TM gap above band 3 of a hexagonal photonic crystal of round holes, with plane group p6

Light in the plane of an infinite crystal obeys −∇²E = (2πν)² εE, for the field perpendicular to the plane, where ν is 1 over the vacuum wavelength. The cell is spanned by two unit vectors 120° apart. With centres in fractional coordinates, ε = 1 in discs of radius 0.14 centred at (1/60, 0.35), (1/3, 59/60), (0.35, 1/3), (0.65, 2/3), (2/3, 1/60) and (59/60, 0.65); and ε = 4 elsewhere. Bound max ν₃(k) and min ν₄(k) over the Brillouin zone.

Bounds, including that on |k|, are rounded outwards (lower ones down, upper ones up). So are the percentages that bound gap/midgap, which come from the printed bounds on ν.

Wave vectors are listed in the reciprocal basis, so exp(2πi G·r) is periodic for integers G = (h, j), and |G|² = (4/3)[h² + hj + j²]. The discs fill f = 6×π×0.14²/(√3/2) ≈ 0.4266 of the cell. So ε has mean 2.720 and Fourier coefficients (−3) × f F S, where F = 2J₁(x)/x at x = 2π|G| × radius, and S is the mean of exp(−2πi G·r) over the centres. These are the first few, with each entry calculated from unrounded values:

G | G² | x | F | S | coefficient
(1, 0) | 4/3 | 1.02 | 0.876 | −0.031 | 0.035
(1, 1) | 4 | 1.76 | 0.660 | −0.494 | 0.417
(2, 0) | 16/3 | 2.03 | 0.566 | 0.056 | −0.041
(1, 2) | 28/3 | 2.69 | 0.332 | 0.159 | −0.068
(2, 1) | 28/3 | 2.69 | 0.332 | −0.118 | 0.050
(3, 0) | 12 | 3.05 | 0.211 | 0.967 | −0.261
(2, 2) | 16 | 3.52 | 0.074 | −0.481 | 0.045

Write [g] for a function's matrix in the kept plane waves. Ritz's method, with [ε], gives upper bounds. By Cauchy–Schwarz, multiplication by a positive g is at least the operator that is [1/g]⁻¹ on those waves and 0 on the rest. Apply that to g = c − ε, with a constant c > 4. The omitted waves then decouple and see ε = c. So replacing [ε] by c − [1/g]⁻¹ gives lower bounds, so long as each omitted wave has |k + G|² ≥ cν².

Symmetry and time reversal leave 1/6 of the zone, a triangle with corners Γ = (0, 0), K′ = (2/3, −1/3) and K = (1/3, 1/3). There |k| ≤ 0.667, so c = (least omitted |G| − 0.667)²/0.84², rounded down, serves up to ν = 0.84. Where a coarse search puts the edges:

waves | next G² | c | ν₃ at Γ | ν₄ at M = (1/2, 0) | time
13 | 16/3 | 3.82 | ≤ 0.615, no lower bound | ≤ 0.659, no lower bound | 4 ms
43 | 52/3 | 17.3 | [0.6083, 0.6119] | [0.6386, 0.6473] | 9 ms
121 | 48 | 55.5 | [0.61086, 0.61133] | [0.6448, 0.6462] | 37 ms
349 | 388/3 | 162 | [0.611178, 0.611257] | [0.64569, 0.64593] | 0.4 s

With 349 waves, the symmetry points and corners have:

k | vacuum ν² | ν₃ | ν₄
Γ | 0, 4/3 (×6) | [0.611, 0.612] | [0.728, 0.729]
M = (1/2, 0) | 1/3 (×2), 1 (×2) | [0.554, 0.555] | [0.645, 0.646]
K′ | 4/9 (×3), 16/9 (×3) | [0.401, 0.403] | [0.785, 0.786]

The quadratic form is convex in k. So on a triangle, the top Ritz value in the centre's three lowest states is greatest at a corner, and bounds ν₃ from above. Five triangles give ν₃ ≤ 0.6514:

corners | its ν there
Γ, (1/3, −1/6), (1/6, 1/6) | 0.6514, 0.5828, 0.5828
(1/6, 1/6), (1/3, −1/6), (1/3, 1/12) | 0.5536, 0.6136, 0.5487
(1/6, 1/6), (1/3, 1/12), K | 0.5250, 0.5453, 0.4059
(1/3, −1/6), (1/2, 0), K | 0.6455, 0.5636, 0.4698
(1/3, −1/6), K′, (1/2, 0) | 0.5262, 0.4082, 0.5827

For ν₄, take the lower-bound form, replace it by its tangent in k at the centre, and add a large penalty, of rank three, on its own three lowest states there. The least eigenvalue is then at most ν₄², and concave in k, so it's least at a corner. Five triangles give ν₄ ≥ 0.6253, as the three worst cells each keep the better bound that the same test gave on a larger cell, from which they were cut:

corners | its ν there | bound kept from a larger cell
Γ, (1/3, −1/6), (1/6, 1/6) | 0.6903, 0.6628, 0.6628 | –
(1/6, 1/6), (1/3, −1/6), K | 0.7138, 0.5578, 0.7563 | 0.6253 on Γ, K′, K
(1/3, −1/6), (1/2, 0), (1/3, 1/12) | 0.6872, 0.6367, 0.6332 | –
(1/3, −1/6), K′, (1/2, 0) | 0.7076, 0.7750, 0.6104 | 0.6253 on Γ, K′, K
(1/3, 1/12), (1/2, 0), K | 0.6662, 0.6178, 0.7723 | 0.6253 on Γ, K′, K

Now bisect the worst cell repeatedly, each half keeping its parent's bound if that is better.

triangles | max ν₃ ≤ | min ν₄ ≥ | gap/midgap ≥ | time
1 + 1 | 0.6788 | 0.6253 | not proved | 82 ms
5 + 5 | 0.6514 | 0.6253 | not proved | 0.5 s
20 + 20 | 0.6113 | 0.6351 | 3.8% | 2.3 s
80 + 80 | 0.6113 | 0.6456 | 5.4% | 8.6 s
80 + 240 | 0.6113 | 0.6456 | 5.4% | 24 s

So 0.6113 < ν < 0.6456 has no TM mode. Conversely ν₃ ≥ 0.611178 at Γ and ν₄ ≤ 0.64593 at M = (1/2, 0), which encloses both edges and limits the ratio to 5.6%. Before rounding, the cutoff's uncertainty in those two levels makes up nearly all of the enclosures' combined width. Those two Ritz states hold 96% and 80% of their electric energy where ε = 4.

TE modes fill this gap: band 2 runs from below 0.392 at M = (1/2, 0) to above 0.714 at Γ.

With 151 waves and other sizes:

radius | max ν₃ | min ν₄
0.125 | [0.598, 0.600] | [0.607, 0.609]
0.135 | [0.606, 0.607] | [0.631, 0.633]
0.145 | [0.615, 0.617] | [0.659, 0.661]
0.155 | [0.627, 0.628] | [0.692, 0.696]

Raising ε anywhere lowers every frequency, so 0.617 < ν < 0.631 stays free of TM modes even if each radius errs independently by up to 0.005.